Density-matrix bounds for isofulminic acid (HONC) as the C–N bond stretches, (8e, 7o)

The model geometry is planar Cs, with these bond lengths in Å: N–O 1.31; C–N 1.17; O–H 0.94. Angles: O–N–C 180°, H–O–N 110°. From there C–N is set to r = 1, 1.17, 1.4, 1.7, 2, 2.3 and 2.9 Å, the pieces moving rigidly. At each point H is the Coulomb Hamiltonian of 8 electrons in the 7 natural orbitals of a ¹A′ CASSCF/cc-pVDZ solution, with 7 inner orbitals (6 a′, 1 a″) kept full. This finite model is defined by its integrals in double precision, and its lower bounds say nothing about the continuum.

Orbitals at 1.17 Å (Cs labels; main atomic weights):
1 (a′): σ(C–N); C 2s 74%, N 2p 14%
2 (a′): σ(C–N); C 2p 56%, N 2s 25%
3 (a′): in-plane π(C–N); N 2p 66%, C 2p 32%
4 (a″): π(C–N); N 2p 63%, C 2p 35%
5 (a″): π*(C–N); C 2p 62%, N 2p 32%
6 (a′): in-plane π*(C–N); C 2p 65%, N 2p 31%
7 (a′): σ*(C–N); C 2p 39%, N 2s 35%

E(r) is H's lowest singlet eigenvalue, in millihartree (mEh) from −167.642 hartree. The correlation energy will mean its depth below the restricted Hartree–Fock solution of H that is reached from Φ, the closed-shell determinant of these orbitals with most weight in that state. How do the lower bounds hold up along this path, and do MP2 or coupled cluster fall below them?

Energy bounds are rounded outwards (lower ones down, upper ones up), and MP2, CCSD and CCSD(T) energies towards E. The bounds' gaps, and the percentages that follow, come from the printed numbers.

⟨H⟩ is linear in the one- and two-electron density matrices (the moments), so its minimum under conditions that every state obeys is a lower bound, here certified in interval arithmetic. The minimizing moments are called the optimum. With annihilators a, occupations n = a†a and their total N, ⟨B†B⟩ ≥ 0 for any linear combination B of monomials aa (D), a†a† (Q) or a†a (G). For aaa (T1) or a†aa (T2), the three-electron terms cancel in ⟨B†B + BB†⟩ ≥ 0. The moments are spin-invariant, and obey the sum rules ⟨X(N − 8)⟩ = ⟨XS_z⟩ = 0 for X = 1 or a†a.

Full CI gives the trial state Ψ (¹A′), which is numerically exact, so the gaps below are the lower bounds' own slack.
r | natural occupations | weight of Φ | correlation energy | E ≤
1 Å | 1.99 1.99 1.97 1.97 0.04 0.04 0.01 | 0.96 | 93.4 | −16.605
1.17 Å | 1.99 1.98 1.95 1.95 0.06 0.06 0.02 | 0.94 | 118 | −118.722
1.4 Å | 1.99 1.96 1.91 1.91 0.10 0.10 0.04 | 0.89 | 158 | −68.228
1.7 Å | 1.98 1.94 1.81 1.80 0.21 0.20 0.06 | 0.79 | 205 | 44.31
2 Å | 1.98 1.95 1.54 1.53 0.48 0.46 0.06 | 0.56 | 188 | 111.28
2.3 Å | 1.99 1.96 1.24 1.24 0.76 0.76 0.05 | 0.34 | 177 | 130.185
2.9 Å | 2.00 1.96 1.06 1.06 0.94 0.94 0.05 | 0.22 | 176 | 134.246

Lower bounds, with each gap as a share of the correlation energy:
r | DQ | DQG | DQG+T1 | DQG+T1+T2
1 Å | −380 (389%) | −22.12 (5.9%) | −19.32 (2.9%) | −16.949 (0.37%)
1.17 Å | −624 (428%) | −126.69 (6.8%) | −123.11 (3.7%) | −119.423 (0.59%)
1.4 Å | −808 (468%) | −81.98 (8.7%) | −76.59 (5.3%) | −69.908 (1.1%)
1.7 Å | −985 (502%) | 20.8 (11%) | 27.89 (8.0%) | 40.48 (1.9%)
2 Å | −1110 (650%) | 88.3 (12%) | 94.98 (8.7%) | 106.93 (2.3%)
2.3 Å | −1209 (757%) | 116.69 (7.6%) | 122.10 (4.6%) | 128.955 (0.69%)
2.9 Å | −1376 (858%) | 128.59 (3.2%) | 131.03 (1.8%) | 134.181 (0.037%)
mean seconds | 0.05 | 0.09 | 0.2 | 1.3

Next is the DQG optimum, uncertified. An eigenvalue is the least value of a condition's mean square over B with coefficients of norm 1 (– if above −10⁻⁵).
r | DQG gap | largest difference from Ψ's occupations | T1 eigenvalue | T2 eigenvalue | gap closed by T1
1 Å | 5.515 | 0.0039 | −0.0040 | −0.0056 | 51%
1.17 Å | 7.968 | 0.0082 | −0.0061 | −0.0092 | 45%
1.4 Å | 13.752 | 0.020 | −0.010 | −0.015 | 39%
1.7 Å | 23.51 | 0.029 | −0.018 | −0.025 | 30%
2 Å | 22.98 | 0.025 | −0.023 | −0.037 | 29%
2.3 Å | 13.495 | 0.066 | −0.025 | −0.041 | 40%
2.9 Å | 5.656 | 0.025 | −0.051 | −0.084 | 43%

At 1.17 Å, Ψ has the leading weights |2222000⟩ 0.937, |2211110⟩ 0.017, |2220200⟩ 0.013 (digits are occupations of that point's natural orbitals, in order). The DQG optimum violates T2, for example on orbitals 1, 2 [σ(C–N)] and 7 [σ*(C–N)]. Take B₁ = a†₂↓a₇↓a₁↑ and B₂ = a†₁↓a₇↓a₁↑ (braces are anticommutators).
rounded mean of | Ψ | DQG
{B₁†, B₁} = n₁↑(1−n₂↓)n₇↓ + (1−n₁↑)n₂↓(1−n₇↓) = n₂↓ − n₁↑n₂↓ + n₁↑n₇↓ − n₂↓n₇↓ | 0.0098 | 0.0092
{B₂†, B₂} = n₁↑(1−n₁↓)n₇↓ + (1−n₁↑)n₁↓(1−n₇↓) | 0.0018 | 0.0001
{B₁†, B₂} = −[n₁↑n₇↓ − (1−n₁↑)(1−n₇↓)]a†₁↓a₂↓ = (1 − n₁↑ − n₇↓)a†₁↓a₂↓ | 0.0031 | 0.0032
In the last column the cross term's size exceeds the Cauchy–Schwarz limit √(0.0092×0.0001) = 0.0010. For B = B₁ − 2B₂, ⟨B†B + BB†⟩ = 0.0092 + 4×0.0001 − 4×0.0032 = −0.0032, against 0.0046 in Ψ. Alone, this 2×2 block gives E ≥ −126.59, closing 1.3% of the gap.

That optimum also violates T1, for example on orbitals 1 [σ(C–N)], 3 [in-plane π(C–N)], 4 [π(C–N)], 5 [π*(C–N)] and 6 [in-plane π*(C–N)]. Take B₁ = a₃↓a₃↑a₁↑, B₂ = a₄↓a₄↑a₁↑, B₃ = a₅↓a₅↑a₁↑ and B₄ = a₆↓a₆↑a₁↑.
rounded mean of | Ψ | DQG
{B₁†, B₁} = n₁↑n₃↑n₃↓ + (1−n₁↑)(1−n₃↑)(1−n₃↓) = 1 − n₁↑ − n₃↑ − n₃↓ + n₁↑n₃↑ + n₁↑n₃↓ + n₃↑n₃↓ | 0.9589 | 0.9575
{B₂†, B₂} = n₁↑n₄↑n₄↓ + (1−n₁↑)(1−n₄↑)(1−n₄↓) | 0.9579 | 0.9561
{B₃†, B₃} = n₁↑n₅↑n₅↓ + (1−n₁↑)(1−n₅↑)(1−n₅↓) | 0.0173 | 0.0150
{B₄†, B₄} = n₁↑n₆↑n₆↓ + (1−n₁↑)(1−n₆↑)(1−n₆↓) | 0.0164 | 0.0138
{B₁†, B₂} = [n₁↑ + (1−n₁↑)]a†₃↑a†₃↓a₄↓a₄↑ = a†₃↑a†₃↓a₄↓a₄↑ | 0.0029 | −0.0002
{B₁†, B₃} = [n₁↑ + (1−n₁↑)]a†₃↑a†₃↓a₅↓a₅↑ = a†₃↑a†₃↓a₅↓a₅↑ | −0.0117 | 0.0025
{B₁†, B₄} = [n₁↑ + (1−n₁↑)]a†₃↑a†₃↓a₆↓a₆↑ = a†₃↑a†₃↓a₆↓a₆↑ | −0.1097 | −0.1121
{B₂†, B₃} = [n₁↑ + (1−n₁↑)]a†₄↑a†₄↓a₅↓a₅↑ = a†₄↑a†₄↓a₅↓a₅↑ | −0.1131 | −0.1155
{B₂†, B₄} = [n₁↑ + (1−n₁↑)]a†₄↑a†₄↓a₆↓a₆↑ = a†₄↑a†₄↓a₆↓a₆↑ | −0.0118 | 0.0027
{B₃†, B₄} = [n₁↑ + (1−n₁↑)]a†₅↑a†₅↓a₆↓a₆↑ = a†₅↑a†₅↓a₆↓a₆↑ | 0.0051 | 0.0023
For B = B₁ − B₂ − 7B₃ + 8B₄, the last column gives ⟨B†B + BB†⟩ = 0.9575 + 0.9561 + 49×0.0150 + 64×0.0138 + 2×0.0002 − 14×0.0025 − 16×0.1121 − 14×0.1155 − 16×0.0027 − 112×0.0023 = −0.2142, against 0.2511 in Ψ. Alone, this 4×4 block gains next to nothing.

At 1.7 Å, where the DQG gap is largest in mEh, Ψ has the leading weights |2222000⟩ 0.787, |2220200⟩ 0.053, |2211110⟩ 0.045. The DQG optimum violates T2, for example on orbitals 2 [mixed], 3 [in-plane π(C–N)], 4 [π(C–N)], 5 [π*(C–N)], 6 [in-plane π*(C–N)] and 7 [σ*(C–N)]. Take B₁ = a†₃↓a₄↓a₄↑, B₂ = a†₆↓a₇↑a₂↓ and B₃ = a†₆↓a₅↑a₄↓, with {B₁†, B₂} = 0.
rounded mean of | Ψ | DQG
{B₁†, B₁} = (1−n₃↓)n₄↑n₄↓ + n₃↓(1−n₄↑)(1−n₄↓) = n₃↓ − n₃↓n₄↑ − n₃↓n₄↓ + n₄↑n₄↓ | 0.1125 | 0.1305
{B₂†, B₂} = n₂↓(1−n₆↓)n₇↑ + (1−n₂↓)n₆↓(1−n₇↑) | 0.0186 | 0.0146
{B₃†, B₃} = n₄↓n₅↑(1−n₆↓) + (1−n₄↓)(1−n₅↑)n₆↓ | 0.0153 | 0.0077
{B₁†, B₃} = −[n₄↓ + (1−n₄↓)]a†₄↑a†₆↓a₅↑a₃↓ = −a†₄↑a†₆↓a₅↑a₃↓ | 0.0216 | 0.0342
{B₂†, B₃} = [(1−n₆↓) + n₆↓]a†₂↓a†₇↑a₅↑a₄↓ = a†₂↓a†₇↑a₅↑a₄↓ | −0.0047 | −0.0104
For B = B₁ − 2B₂ − 3B₃, the last column gives ⟨B†B + BB†⟩ = 0.1305 + 4×0.0146 + 9×0.0077 − 6×0.0342 − 12×0.0104 = −0.0718, against 0.1386 in Ψ. Alone, this 3×3 block gives E ≥ 21.0, closing 0.9% of the gap.

That optimum also violates T1, for example on orbitals 2 [mixed], 4 [π(C–N)] and 5 [π*(C–N)]. Take B₁ = a₅↑a₂↓a₂↑ and B₂ = a₅↑a₄↓a₄↑.
rounded mean of | Ψ | DQG
{B₁†, B₁} = n₂↑n₂↓n₅↑ + (1−n₂↑)(1−n₂↓)(1−n₅↑) = 1 − n₂↑ − n₂↓ − n₅↑ + n₂↑n₂↓ + n₂↑n₅↑ + n₂↓n₅↑ | 0.094 | 0.107
{B₂†, B₂} = n₄↑n₄↓n₅↑ + (1−n₄↑)(1−n₄↓)(1−n₅↑) | 0.006 | 0.001
{B₁†, B₂} = [n₅↑ + (1−n₅↑)]a†₂↑a†₂↓a₄↓a₄↑ = a†₂↑a†₂↓a₄↓a₄↑ | 0.014 | 0.026
In the last column the cross term's size exceeds the Cauchy–Schwarz limit √(0.107×0.001) = 0.010. For B = B₁ − 3B₂, ⟨B†B + BB†⟩ = 0.107 + 9×0.001 − 6×0.026 = −0.040, against 0.064 in Ψ. Alone, this 2×2 block gains next to nothing.

At 2.9 Å, Ψ has the leading weights |2211110⟩ 0.240, |2222000⟩ 0.218, |2220200⟩ 0.182. The DQG optimum violates T1, for example on orbitals 3 [π(C–N)], 4 [in-plane π(C–N)], 5 [in-plane π*(C–N)] and 6 [π*(C–N)]. Take B₁ = a₆↑a₅↓a₅↑ and B₂ = a₅↑a₄↓a₃↑.
rounded mean of | Ψ | DQG
{B₁†, B₁} = n₅↑n₅↓n₆↑ + (1−n₅↑)(1−n₅↓)(1−n₆↑) = 1 − n₅↑ − n₅↓ − n₆↑ + n₅↑n₅↓ + n₅↑n₆↑ + n₅↓n₆↑ | 0.382 | 0.256
{B₂†, B₂} = n₃↑n₄↓n₅↑ + (1−n₃↑)(1−n₄↓)(1−n₅↑) | 0.042 | 0.076
{B₁†, B₂} = [n₅↑ + (1−n₅↑)]a†₅↓a†₆↑a₄↓a₃↑ = a†₅↓a†₆↑a₄↓a₃↑ | −0.126 | −0.168
In the last column the cross term's size exceeds the Cauchy–Schwarz limit √(0.256×0.076) = 0.139. For B = B₁ + 2B₂, ⟨B†B + BB†⟩ = 0.256 + 4×0.076 − 4×0.168 = −0.112, against 0.046 in Ψ. Alone, this 2×2 block gains next to nothing.

MP2, CCSD (iterated from the CISD amplitudes) and CCSD(T) are floating-point values for the same H, on the restricted Hartree–Fock solution that Φ relaxes to. A value below a lower bound is marked with the first rung that shows it. A – means that the method was not run, the reference being too poor, or did not converge. Unmarked values lie above E.
r | HOMO–LUMO gap (hartree) | MP2 | CCSD | CCSD(T)
1 Å | 0.96 | −7.5 | −15.46 | −16.16
1.17 Å | 0.85 | −110.4 | −116.3 | −117.78
1.4 Å | 0.64 | −65.6 | −61.8 | −66.1
1.7 Å | 0.46 | 117.3 | 56.4 | 39.8 < DQG+T1+T2
2 Å | 0.43 | 262.2 | 117.4 | 72.6 < DQG
2.3 Å | 0.43 | 280.2 | – | –
2.9 Å | 0.43 | 283.2 | – | –
CCSD(T) is below this H's exact energy at 1.7 Å and 2 Å, at 2 Å by at least 106.93 − 72.6 = 34.33 mEh (18% of the correlation energy).

One point's lower bound and another's upper bound enclose E(2.9 Å) − E(1.17 Å), which the trial energies put at 252.968.
conditions | at least | at most | width over that
DQG | 128.59 − (−118.722) = 247.312 | 134.246 − (−126.69) = 260.936 | 5.4%
DQG+T1 | 131.03 − (−118.722) = 249.752 | 134.246 − (−123.11) = 257.356 | 3.0%
DQG+T1+T2 | 134.181 − (−118.722) = 252.903 | 134.246 − (−119.423) = 253.669 | 0.30%
DQG proves that 1.17 Å is the lowest of these points in this orbital space, whereas DQ cannot rule out 1 Å, 1.4 Å, 1.7 Å, 2 Å, 2.3 Å or 2.9 Å.